3 to 6 fermions held together by a power-law potential in one dimension

N identical fermions move in the one-dimensional continuum at zero total momentum, with H = Σpᵢ²/2m + Σv(rᵢⱼ) over all pairs and v(r) = r⁶. Units are ħ = m = 1. All have the same spin. Bound the bottom E of the spectrum for N = 3, 5 and 6.

Bounds are rounded outwards (lower ones down, upper ones up), with each boson energy in the summary rounded up. Gaps come from the printed numbers.

Pairs. At zero total momentum H is the sum over pairs of ap² + v with a = 2/N (Hall–Post), so an even pair is above that operator's lowest even level, and an odd pair above its lowest odd one. Here every pair is odd.
Stars. H is also half the sum, over each choice of a central particle, of the others moving independently around it in ap² + v with a = 1/(N − 1) (Lévy-Leblond). They must fill its levels by Pauli's rule. Let Fₙ be the sum of the lowest n, and F′ₙ the same for particles that must vanish at the centre, which see each odd level twice. A spin state with n particles then contributes [(N − n)Fₙ + nF′ₙ₋₁]/2.
Upper bounds come from determinants of oscillator orbitals, the lowest being exp(−r²/2s). With Q quanta, their internal kinetic energy is (Q + (1/2)(N − 1))/2s, and their potential energy is a sum of Talmi integrals Iₖ, the means of v in the densities r²ᵏ exp(−r²/2s). As v is convex in r², any tangent α + λr² lies below it, and that solvable problem bounds E from the same side (envelope theory).

N = 3. At a = 2/3 the even and odd levels are at least 0.844 and 3.200. So E ≥ 3 × 3.200 ≥ 9.600. At a = 1/2 the lowest states are at or above 0.680, 2.579 and 5.394, so E ≥ 1.5 F′₂ = 1.5 × 5.158 ≥ 7.737. The determinant has Q = 3 and ⟨H⟩ = 2/s + (27/8)I₁ − (9/4)I₂ + (15/8)I₃. At s = 0.163, I₀, I₁, … ≈ 0.064961, 0.45473, 1.3642, 3.0012, so ⟨H⟩ ≈ 12.270 + 4.093 and E ≤ 16.363. The tangent at r = 0.985 has α ≈ −1.8266 and λ ≈ 2.8240, so E ≥ 3α + 4√(6λ) ≥ 10.985.

N = 5. At a = 2/5 the even and odd levels are at least 0.575 and 2.182. So E ≥ 10 × 2.182 ≥ 21.82. At a = 1/4 the lowest states are at or above 0.404, 1.533, 3.207, 5.280 and 7.677, so E ≥ 2.5 F′₄ = 2.5 × 13.626 ≥ 34.06. The determinant has Q = 10 and ⟨H⟩ ≈ 6/s + 13125 s³. At s = 0.111, ⟨H⟩ ≈ 54.054 + 17.950 and E ≤ 72.01. The tangent at r = 1.02 has α ≈ −2.252 and λ ≈ 3.247, so E ≥ 10α + 12√(10λ) ≥ 45.85.

N = 6. At a = 1/3 the even and odd levels are at least 0.502 and 1.903. So E ≥ 15 × 1.903 ≥ 28.54. At a = 1/5 the lowest states are at or above 0.342, 1.297, 2.713, 4.466, 6.494 and 8.762, so E ≥ 3 F′₅ = 3 × 20.288 ≥ 60.86. The determinant has Q = 15 and ⟨H⟩ ≈ 8.75/s + 33075 s³. At s = 0.0969, ⟨H⟩ ≈ 90.299 + 30.093 and E ≤ 120.40. The tangent at r = 1.04 has α ≈ −2.531 and λ ≈ 3.510, so E ≥ 15α + 17.5√(12λ) ≥ 75.60.

Summary. The first bound puts every pair in the even level. The gap is between the best lower bound and the upper one, relative to the trial state's kinetic energy.
N | no Pauli rule | parity | stars | envelope | upper bound | gap
3 | 2.532 | 9.600 | 7.737 | 10.985 | 16.363 | 44% (envelope)
5 | 5.75 | 21.82 | 34.06 | 45.85 | 72.01 | 48% (envelope)
6 | 7.53 | 28.54 | 60.86 | 75.60 | 120.40 | 50% (envelope)
Subtracting the energy of a Gaussian state of as many bosons proves that antisymmetry costs at least 10.985 − 2.703 = 8.282 for N = 3, 45.85 − 6.15 = 39.70 for N = 5 and 75.60 − 8.04 = 67.56 for N = 6.